From DQG towards DQG+T1+T2, one inequality at a time: ClCO⁺, (6e, 6o)

The model geometry is linear, with these bond lengths in Å: C–O 1.12; C–Cl 1.56. H is the Coulomb Hamiltonian of 6 electrons in the 6 natural orbitals of a ¹A₁ CASSCF/def2-SVP solution, with 12 inner orbitals (8 a₁, 2 b₁, 2 b₂) kept full. This finite model is defined by its integrals in double precision, and its lower bounds say nothing about the continuum.

Orbitals (C2v labels; main atomic weights):
1 (a₁): σ(C–Cl); Cl 3p 51%, C 2s 25%
2 (b₁), 3 (b₂): π(C–O); O 2p 69%, C 2p 29%
4 (b₁), 5 (b₂): π*(C–O, C–Cl); C 2p 60%, O 2p 28%
6 (a₁): σ*(C–Cl); Cl 3p 45%, C 2s 26%

The determinant Φ with occupations |222000⟩ lies at −571.6384 hartree. E is H's lowest singlet eigenvalue, in millihartree (mEh) from there, and −E will be called the correlation energy. Starting from the DQG lower bound, how much does each short violated inequality of type T1 or T2 buy?

Energy bounds are rounded outwards (lower ones down, upper ones up). The gaps and percentages that follow come from the printed numbers.

⟨H⟩ is linear in the one- and two-electron density matrices (the moments), so its minimum under conditions that every state obeys is a lower bound, here certified in interval arithmetic. The minimizing moments are called the optimum. With annihilators a, occupations n = a†a and their total N, ⟨B†B⟩ ≥ 0 for any linear combination B of monomials aa (D), a†a† (Q) or a†a (G). For aaa (T1) or a†aa (T2), the three-electron terms cancel in ⟨B†B + BB†⟩ ≥ 0. The moments are spin-invariant, and obey the sum rules ⟨X(N − 6)⟩ = ⟨XS_z⟩ = 0 for X = 1 or a†a.

Full CI (55 ¹A₁ functions) gives a state Ψ with the leading weights |222000⟩ 0.940, |211110⟩ 0.021, |202200⟩ 0.014, |220020⟩ 0.014, |022002⟩ 0.0064, |112101⟩ 0.00095 and occupations 1.984, 1.947, 1.947, 0.054, 0.054, 0.016. Ψ proves E ≤ −102.099 and is numerically exact, so a lower bound's gap to that is its own slack. DQG gives E ≥ −108.46, a gap of 6.2% of the correlation energy, and DQG+T1+T2 gives E ≥ −102.916 (0.80%, in 0.2 s). Each step below finds a few monomials that expose a violation in the last optimum, imposes the condition on all their combinations (a small block of its matrix), and minimizes again. Progress is given as a share of the way from DQG to DQG+T1+T2. Moments are uncertified, and those of the DQG optimum include the occupations 1.981, 1.941, 1.941, 0.059, 0.059, 0.019.

Step 1. The optimum violates T2 on orbitals 1 [σ(C–Cl)], 2 [π(C–O)], 4 [π*(C–O, C–Cl)] and 6 [σ*(C–Cl)]. Take B₁ = a†₄↓a₆↓a₆↑ and B₂ = a†₂↓a₆↑a₁↓ (braces are anticommutators).
rounded mean of | Ψ | DQG
{B₁†, B₁} = (1−n₄↓)n₆↑n₆↓ + n₄↓(1−n₆↑)(1−n₆↓) = n₄↓ − n₄↓n₆↑ − n₄↓n₆↓ + n₆↑n₆↓ | 0.0327 | 0.0344
{B₂†, B₂} = n₁↓(1−n₂↓)n₆↑ + (1−n₁↓)n₂↓(1−n₆↑) | 0.0012 | −0.0004
{B₁†, B₂} = −[n₆↑ + (1−n₆↑)]a†₂↓a†₆↓a₄↓a₁↓ = −a†₂↓a†₆↓a₄↓a₁↓ | 0.0049 | 0.0073
The last column's −0.0004 for B₂ is already impossible, and the cross term makes it worse. For B = B₁ − 3B₂, ⟨B†B + BB†⟩ = 0.0344 − 9×0.0004 − 6×0.0073 = −0.0130, against 0.0141 in Ψ. Then E ≥ −108.26, up by 0.20, and 3.6% of the way.

Step 2. The optimum violates T2 on orbitals 1 [σ(C–Cl)], 3 [π(C–O)], 5 [π*(C–O, C–Cl)] and 6 [σ*(C–Cl)]. Take B₁ = a†₆↓a₅↑a₁↑ and B₂ = a†₆↓a₆↑a₃↑.
rounded mean of | Ψ | after step 1
{B₁†, B₁} = n₁↑n₅↑(1−n₆↓) + (1−n₁↑)(1−n₅↑)n₆↓ = n₆↓ + n₁↑n₅↑ − n₁↑n₆↓ − n₅↑n₆↓ | 0.0327 | 0.0332
{B₂†, B₂} = n₃↑n₆↑(1−n₆↓) + (1−n₃↑)(1−n₆↑)n₆↓ | 0.0011 | −0.0003
{B₁†, B₂} = [(1−n₆↓) + n₆↓]a†₁↑a†₅↑a₆↑a₃↑ = a†₁↑a†₅↑a₆↑a₃↑ | 0.0049 | 0.0073
The last column's −0.0003 for B₂ is already impossible, and the cross term makes it worse. For B = B₁ − 3B₂, ⟨B†B + BB†⟩ = 0.0332 − 9×0.0003 − 6×0.0073 = −0.0133, against 0.0132 in Ψ. Then E ≥ −108.01, up by 0.25, and 8.1% of the way.

Step 3. The optimum violates T2 on orbitals 1 [σ(C–Cl)], 2 [π(C–O)], 4 [π*(C–O, C–Cl)] and 6 [σ*(C–Cl)]. Take B₁ = a†₂↓a₄↑a₁↑ and B₂ = a†₁↓a₆↑a₁↑.
rounded mean of | Ψ | after step 2
{B₁†, B₁} = n₁↑(1−n₂↓)n₄↑ + (1−n₁↑)n₂↓(1−n₄↑) = n₂↓ − n₁↑n₂↓ + n₁↑n₄↑ − n₂↓n₄↑ | 0.0228 | 0.0199
{B₂†, B₂} = n₁↑(1−n₁↓)n₆↑ + (1−n₁↑)n₁↓(1−n₆↑) | 0.0008 | 0.0001
{B₁†, B₂} = −[n₁↑ + (1−n₁↑)]a†₁↓a†₄↑a₆↑a₂↓ = −a†₁↓a†₄↑a₆↑a₂↓ | 0.0033 | 0.0059
In the last column the cross term's size exceeds the Cauchy–Schwarz limit √(0.0199×0.0001) = 0.0014. For B = B₁ − 3B₂, ⟨B†B + BB†⟩ = 0.0199 + 9×0.0001 − 6×0.0059 = −0.0146, against 0.0102 in Ψ. Then E ≥ −107.54, up by 0.47, and 17% of the way.

Step 4. The optimum violates T1 on orbitals 1 [σ(C–Cl)], 5 [π*(C–O, C–Cl)] and 6 [σ*(C–Cl)]. For B = a₆↑a₅↑a₁↓, {B†, B} = n₁↓n₅↑n₆↑ + (1−n₁↓)(1−n₅↑)(1−n₆↑) = 1 − n₁↓ − n₅↑ − n₆↑ + n₁↓n₅↑ + n₁↓n₆↑ + n₅↑n₆↑ has the rounded mean 0.000 in Ψ, but −0.002 in that optimum. Then E ≥ −107.39, up by 0.15, and 19% of the way.

Step 5. The optimum violates T1 on orbitals 1 [σ(C–Cl)], 3 [π(C–O)], 5 [π*(C–O, C–Cl)] and 6 [σ*(C–Cl)]. Take B₁ = a₅↓a₅↑a₁↑ and B₂ = a₆↓a₅↑a₃↑.
rounded mean of | Ψ | after step 4
{B₁†, B₁} = n₁↑n₅↑n₅↓ + (1−n₁↑)(1−n₅↑)(1−n₅↓) = 1 − n₁↑ − n₅↑ − n₅↓ + n₁↑n₅↑ + n₁↑n₅↓ + n₅↑n₅↓ | 0.0225 | 0.0220
{B₂†, B₂} = n₃↑n₅↑n₆↓ + (1−n₃↑)(1−n₅↑)(1−n₆↓) | 0.0012 | 0.0000
{B₁†, B₂} = [n₅↑ + (1−n₅↑)]a†₁↑a†₅↓a₆↓a₃↑ = a†₁↑a†₅↓a₆↓a₃↑ | 0.0033 | 0.0072
In the last column B₂ has a mean square of about zero, which by Cauchy–Schwarz leaves no room for such a cross term. For B = B₁ − 2B₂, ⟨B†B + BB†⟩ = 0.0220 + 4×0.0000 − 4×0.0072 = −0.0068, against 0.0141 in Ψ. Then E ≥ −107.21, up by 0.18, and 23% of the way.

Step 6. The optimum violates T2 on orbitals 1 [σ(C–Cl)], 3 [π(C–O)], 5 [π*(C–O, C–Cl)] and 6 [σ*(C–Cl)]. Take B₁ = a†₃↓a₅↑a₁↑ and B₂ = a†₁↓a₆↑a₁↑.
rounded mean of | Ψ | after step 5
{B₁†, B₁} = n₁↑(1−n₃↓)n₅↑ + (1−n₁↑)n₃↓(1−n₅↑) = n₃↓ − n₁↑n₃↓ + n₁↑n₅↑ − n₃↓n₅↑ | 0.0228 | 0.0214
{B₂†, B₂} = n₁↑(1−n₁↓)n₆↑ + (1−n₁↑)n₁↓(1−n₆↑) | 0.0008 | 0.0008
{B₁†, B₂} = −[n₁↑ + (1−n₁↑)]a†₁↓a†₅↑a₆↑a₃↓ = −a†₁↓a†₅↑a₆↑a₃↓ | −0.0033 | −0.0068
In the last column the cross term's size exceeds the Cauchy–Schwarz limit √(0.0214×0.0008) = 0.0041. For B = B₁ + 3B₂, ⟨B†B + BB†⟩ = 0.0214 + 9×0.0008 − 6×0.0068 = −0.0122, against 0.0102 in Ψ. Then E ≥ −106.99, up by 0.22, and 27% of the way.

Step 7. The optimum violates T2 on orbitals 1 [σ(C–Cl)], 3 [π(C–O)], 5 [π*(C–O, C–Cl)] and 6 [σ*(C–Cl)]. Take B₁ = a†₁↓a₃↓a₃↑ and B₂ = a†₆↑a₅↑a₃↑.
rounded mean of | Ψ | after step 6
{B₁†, B₁} = (1−n₁↓)n₃↑n₃↓ + n₁↓(1−n₃↑)(1−n₃↓) = n₁↓ − n₁↓n₃↑ − n₁↓n₃↓ + n₃↑n₃↓ | 0.0227 | 0.0222
{B₂†, B₂} = n₃↑n₅↑(1−n₆↑) + (1−n₃↑)(1−n₅↑)n₆↑ | 0.0013 | 0.0005
{B₁†, B₂} = [n₃↑ + (1−n₃↑)]a†₃↓a†₆↑a₅↑a₁↓ = a†₃↓a†₆↑a₅↑a₁↓ | 0.0033 | 0.0057
In the last column the cross term's size exceeds the Cauchy–Schwarz limit √(0.0222×0.0005) = 0.0033. For B = B₁ − 3B₂, ⟨B†B + BB†⟩ = 0.0222 + 9×0.0005 − 6×0.0057 = −0.0075, against 0.0146 in Ψ. Then E ≥ −106.95, up by 0.04, and 27% of the way.

Step 8. The optimum violates T2 on orbitals 1 [σ(C–Cl)], 5 [π*(C–O, C–Cl)] and 6 [σ*(C–Cl)]. Take B₁ = a†₁↑a₆↑a₅↑ and B₂ = a†₅↓a₆↑a₁↓.
rounded mean of | Ψ | after step 7
{B₁†, B₁} = (1−n₁↑)n₅↑n₆↑ + n₁↑(1−n₅↑)(1−n₆↑) = n₁↑ − n₁↑n₅↑ − n₁↑n₆↑ + n₅↑n₆↑ | 0.9654 | 0.9643
{B₂†, B₂} = n₁↓(1−n₅↓)n₆↑ + (1−n₁↓)n₅↓(1−n₆↑) | 0.0005 | −0.0002
{B₁†, B₂} = [n₆↑ + (1−n₆↑)]a†₅↑a†₅↓a₁↓a₁↑ = a†₅↑a†₅↓a₁↓a₁↑ | −0.0125 | −0.0224
The last column's −0.0002 for B₂ is already impossible, and the cross term makes it worse. For B = B₁ + 25B₂, ⟨B†B + BB†⟩ = 0.9643 − 625×0.0002 − 50×0.0224 = −0.2807, against 0.6529 in Ψ. Then E ≥ −106.94, up by 0.01, and 27% of the way.

Some later steps, taken in the same way:
step | type | the block's lowest eigenvalue | E ≥ | of the way | gap over −E
10 | T1 | −0.00070 | −106.74 | 31% | 4.5%
15 | T1 | −0.00050 | −106.59 | 34% | 4.4%
20 | T2 | −0.00094 | −106.41 | 37% | 4.2%
30 | T1 | −0.00041 | −105.23 | 58% | 3.1%
40 | T1 | −0.00021 | −105.12 | 60% | 3.0%

At step 10, withdrawing the block of step 1, 2, 3, 4, 5, 6, 7 or 8 would cost 0.21, 0.16, 0.48, 0.08, 0.02, 0.19, 0.02 or under 0.01 mEh. After step 40, the whole matrices still have an eigenvalue of −0.0011 in T1 and −0.0018 in T2.